Weighted cluster bounds for the spinless t–V model on the chain of linked squares at n = 1/2

Spinless fermions move on an infinite one-dimensional lattice with sites A, B, C and D in each cell. Each cell's bonds, with the far end's cell offset in brackets, are of two types:
  α (in squares): A–B, A–C, B–D, C–D
  β (links): D–A(1)
Coordination numbers are 3 for A and D, and 2 for B and C.

  H = Σ_bonds [−t T_ij + V q_i q_j],

with T_ij = c†_i c_j + h.c. and q_i = n_i − ½. Here t = 1 and V = 2. There are n = 1/2 fermions per site, or 2 per cell, and e is the ground-state energy per site. How well do clusters of 2 to 14 sites bound e from below?

Bounds are rounded outwards (lower ones down, upper ones up), and a tiny safety margin can shift even round values. Unless stated otherwise, gaps and percentages come from the printed numbers.

Single bonds. First write H as a sum of two-site operators h.
  α, 4 per cell (1 = A, 2 = B): h = −T_12 + 2 q_1 q_2. With N = 0 to 2 fermions the lowest levels are 0.5, −1.5 and 0.5.
  β, 1 per cell (1 = D, 2 = A): the same h as α.
The minima add, so e ≥ [4 × (−1.5) − 1.5]/4 = −1.8750.

Upper bounds come from trial states. Uncorrelated sites, filled at random, have energy 0. A Hartree–Fock state in a doubled cell (densities that differ by up to 0.79 on equivalent sites) gives e ≤ −0.925908. A matrix-product state of bond dimension 16 gives e ≤ −0.928635. A gap is the distance from a lower bound to −0.928635, relative to the energy 0.928635 gained over the uncorrelated sites.

Anderson's clusters. Averaging a ground state over the lattice's symmetries keeps its energy and gives equivalent terms equal means. The equivalent sites are A ~ D and B ~ C. So if a cluster operator h has the same total coefficient, for each type of term, as one cell of H, then 4e = ⟨h⟩, which is at least the lowest level λ of h over all sectors of particle number. Particle–hole symmetry makes a chemical potential unnecessary. A cluster's means refer to the lowest state of h, or to a mixture if there are several. The table gives the lower bound on e when each total is shared equally, and when the shares are optimized. Sites are named by position, so B1 is site B of cell 1.
row | sites | shape | bonds | largest sector | equal weights | optimized | gap | seconds
(a) | B0 D0 A1 | path | 1α 1β | 3 | −1.526388 | −1.526388 | 64% | <0.1
(b) | B0 C0 D0 A1 | star | 2α 1β | 6 | −1.082107 | −1.082107 | 17% | <0.1
(c) | A0 B0 C0 D0 A1 | 4-ring, one dangling site | 4α 1β | 10 | −1.014744 | −0.973071 | 4.8% | <0.1
(d) | D0 A1 B1 C1 D1 A2 | 4-ring, two dangling sites | 4α 2β | 20 | −0.955770 | −0.955770 | 2.9% | <0.1
(e) | A0 B0 C0 D0 A1 B1 C1 | 4-ring, three dangling sites | 6α 1β | 35 | −0.982662 | −0.946652 | 1.9% | 0.1
(f) | A0 B0 C0 D0 A1 B1 C1 D1 | two 4-rings | 8α 1β | 70 | −0.994246 | −0.936972 | 0.90% | <0.1
(g) | A0 B0 C0 D0 A1 B1 C1 D1 A2 | two 4-rings, one dangling site | 8α 2β | 126 | −0.965626 | −0.932342 | 0.40% | 0.2
(h) | D0 A1 B1 C1 D1 A2 B2 C2 D2 A3 | two 4-rings, two dangling sites | 8α 3β | 252 | −0.953006 | −0.931971 | 0.36% | 0.3
(i) | A0 B0 C0 D0 A1 B1 C1 D1 A2 B2 C2 D2 | three 4-rings | 12α 2β | 924 | −0.959097 | −0.929842 | 0.13% | 0.7
(j) | D0 A1 B1 C1 D1 A2 B2 C2 D2 A3 B3 C3 D3 A4 | three 4-rings, two dangling sites | 12α 4β | 3432 | −0.948165 | −0.929560 | 0.10% | 2
With equal weights (e), (f), (g) and (i) each lose to some smaller cluster. Optimized, (e) with 7 sites beats every equal-weight row.

Number the sites as listed, from 1. Row (c) has bonds α 12 13 24 34, β 45. Its optimized weights round to
  h = −1.48(T_12 + T_13)/2 − 2.52(T_24 + T_34)/2 − T_45 − 0.09(q_1 q_2 + q_1 q_3)/2 + 8.09(q_2 q_4 + q_3 q_4)/2 + 2 q_4 q_5.
With 0, 1, 2, … fermions the lowest levels are about 2.50, −3.56, −3.892, −3.892, −3.56, 2.50. The proved minimum gives e ≥ −3.892284/4 = −0.973071.

Row (g) has bonds α 12 13 24 34 56 57 68 78, β 45 89. In its certificate, h is the sum over rows of the coefficient times the average of the operators.
operators | equal share | mean at equal shares (uncertified) | optimized coefficient, rounded
T_ij on α bonds, total −4:
  T_12, T_13 | 1/4 | 0.49 | −0.45
  T_24, T_34 | 1/4 | 0.36 | −0.95
  T_56, T_57 | 1/4 | 0.44 | −1.54
  T_68, T_78 | 1/4 | 0.34 | −1.06
T_ij on β bonds, total −1:
  T_45 | 1/2 | 0.36 | −0.7
  T_89 | 1/2 | 0.65 | −0.3
q_i q_j on α bonds, total 8:
  q_1 q_2, q_1 q_3 | 1/4 | −0.19 | −0.18
  q_2 q_4, q_3 q_4 | 1/4 | −0.17 | 2.46
  q_5 q_6, q_5 q_7 | 1/4 | −0.18 | 3.24
  q_6 q_8, q_7 q_8 | 1/4 | −0.15 | 2.48
q_i q_j on β bonds, total 2:
  q_4 q_5 | 1/2 | −0.16 | 2.12
  q_8 q_9 | 1/2 | −0.21 | −0.12
The levels are about 2.50, −1.17, −2.90, −3.695, −3.729, −3.729, −3.695, −2.90, −1.17, 2.50. The proved minimum gives e ≥ −3.729412/4 = −0.932353. A separate certificate, not shown, has less rounded coefficients, and its own minimum over all particle numbers gives −0.932342. Equal weights let ⟨T_89⟩ exceed ⟨T_45⟩ by 0.29, and the optimum brings both to about 0.37.

Reweighting (g) gains 0.033284, or 90% of its gap at equal weights. By the unrounded bounds of separate runs, reweighting only q_i q_j gives 57% of that gain and only T_ij gives 37%.

The gap 0.003707 of (g) splits among the terms of H by the difference of their uncertified means:
term | coefficient per site | mean in the bound | in the best trial state | part of the gap
T_ij on α bonds | −1 | 0.40493 | 0.40001 | 0.00492
T_ij on β bonds | −0.25 | 0.37456 | 0.35592 | 0.00466
q_i q_j on α bonds | 2 | −0.17577 | −0.17949 | −0.00744
q_i q_j on β bonds | 0.5 | −0.16446 | −0.16132 | 0.00157

Result: −0.929560 ≤ e ≤ −0.928635, a gap of 0.10%. The lower bound comes from row (j), by a separate certificate that is not shown.